Spin-3/2 Ising model on the stacked honeycomb lattice, with J₁, J₂, h and D

The infinite stacked honeycomb lattice consists of the integer points (x, y, z) with x − y not divisible by 3, with metric R² = x² + xy + y² + 2z². Each site has a doubled spin S = ±1 or ±3, and H = Σ J SᵢSⱼ + Σ D Sᵢ² − Σ h Sᵢ, counting each pair once, with couplings labelled by symmetry class.

class | R² | example | pairs per site
1 | 1 | (1,0,0) to (0,1,0) | 3/2
2 | 2 | (1,0,0) to (1,0,1) | 1

Bound the ground-state energy per site, E₀, for (J₁, J₂, h, D) = (4, 1, 42, 1), (6, −2, 52, 3) and (3, 1, 1, 1).

With spatial averages M = ⟨S⟩, Q = ⟨S²⟩ and C = ⟨SᵢSⱼ⟩, the energy per site is E = (3/2)J₁C₁ + J₂C₂ − hM + DQ. An inequality that holds in every state of a small cluster can be averaged over all the cluster's symmetry images. That makes it a linear constraint on these moments in any configuration, periodic or not. Below, a, b, c, … are the values on a cluster's sites, in order, and brackets give the classes of their pairs. Each step adds a constraint that the last optimum violates, and minimizes E again. The steps were picked from a wider search, with the final certificate known.

For (4, 1, 42, 1), E = −42M + Q + 6C₁ + C₂. Term by term, E ≥ −188 at the moments (M, Q, C₁, C₂) = (3, 1, −9, −9).
On the site a (1,0,0), ⟨(a−2)²⟩ = 4 − 4M + Q ≥ 1, as the sum is odd, so L₁ = 3 − 4M + Q ≥ 0. It was −8 at the last optimum; now linear programming gives E ≥ −180 at (3, 9, −9, −9).
On (1,0,0), (0,1,0) [in class 1], (a+b−3)² ≥ 1 gives L₂ = 4 − 6M + Q + C₁ ≥ 0. It was −14; now E ≥ −96 at (3, 9, 5, −9).
On (1,0,0), (1,0,1) [in class 2], (a+b−3)² ≥ 1 gives L₃ = 4 − 6M + Q + C₂ ≥ 0. It was −14; now E ≥ −82 at (3, 9, 5, 5).
On the sites of L₂, −3a − 3b + ab ≥ −9 in all 4² states, so L₄ = 9 − 6M + C₁ ≥ 0. It was −4; now E ≥ −58 at (3, 9, 9, 5).
The certificate is E + 58 = L₃ + 6L₄, in which no term is negative. From above, a search of periodic cells suggests S = +3 where 2x − 2y + 3z ≡ 1, 2 mod 6; otherwise S = −1 (4-site cell). Per cell SᵢSⱼ sums to −18 over 6 and −12 over 4 pairs, and the moments are (1, 5, −3, −3), so E₀ = −58.
Relative to the ordering energy (a uniformly random configuration’s energy minus this one’s), 5 + 58 = 63, the gap went 206%, 194%, 60%, 38%, 0, and dropping one constraint reopens it to 22% (L₃) or 38% (L₄). In this structure (0,1,0) and (0,2,1) and their periodic copies can each change at no cost, and no two share a term, so the residual entropy is at least (1/2) ln 2 per site.

For (6, −2, 52, 3), E = −52M + 3Q + 9C₁ − 2C₂. With L₁ to L₄, E ≥ −84 at (0, 5, −9, 9).
On the sites of L₂, (a+b−1)² ≥ 1 gives L₅ = −2M + Q + C₁ ≥ 0. It was −4; now E ≥ −82 at (1, 5, −3, 9).
On the sites of L₃, (a−b+1)² ≥ 1 gives L₆ = Q − C₂ ≥ 0. It was −4; now E ≥ −74 at (1, 5, −3, 5).
The certificate is E + 74 = (1/2)L₂ + 8L₄ + (1/2)L₅ + 2L₆. Take S = +3 where x − y ≡ 2 mod 3; otherwise S = −1 (2-site cell). Per cell SᵢSⱼ sums to −9 over 3 and 10 over 2 pairs, which matches the optimum, so E₀ = −74.
Relative to the ordering energy, 15 + 74 = 89, the gap went 11%, 9.0%, 0, and dropping one constraint reopens it to 1.1% (L₂), 36% (L₄), 2.2% (L₅) or 9.0% (L₆). For general couplings the multipliers are (4J₂ + h + 4D − 9J₁)/4 on L₂, (3J₁ − 2J₂ − 2D)/2 on L₄, (9J₁ − h)/4 on L₅ and −J₂ on L₆. Varying h alone, the proof holds for 50 ≤ h ≤ 54. Below 50 the structure is beaten by S = −3 where x − y ≡ 1 mod 3; otherwise S = +3 (2-site cell), with moments (0, 9, −9, 9).

For (3, 1, 1, 1), E = −M + Q + (9/2)C₁ + C₂. With L₁ to L₆, E ≥ −87/2 at (−3, 3, −9, −9).
On the sites of L₃, (a+b+1)² ≥ 1 gives L₇ = 2M + Q + C₂ ≥ 0. It was −12; now E ≥ −81/2 at (0, 9, −9, −9).
The certificate is E + 81/2 = (3/4)L₅ + (1/4)L₇ + (15/4)(9 + C₁) + (3/4)(9 + C₂). Take S = −3 where 2x − 2y + 3z ≡ 1, 2 mod 6; otherwise S = +3 (4-site cell). Per cell SᵢSⱼ sums to −54 over 6 and −36 over 4 pairs, which matches the optimum, so E₀ = −81/2.
Relative to the ordering energy, 5 + 81/2 = 91/2, the gap went 6.6%, 0, and dropping one constraint reopens it to 6.6% (L₇). Dropping just L₅ costs nothing. The simpler choice of S = −3 where x − y ≡ 1 mod 3; otherwise S = +3 (2-site cell) has moments (0, 9, −9, 9), so the certificate's nonzero terms are L₇ = 18 and 9 + C₂ = 18, and it lies (1/4)·18 + (3/4)·18 = 18 above the lower bound.

The searches whose results were kept took 0.1 s.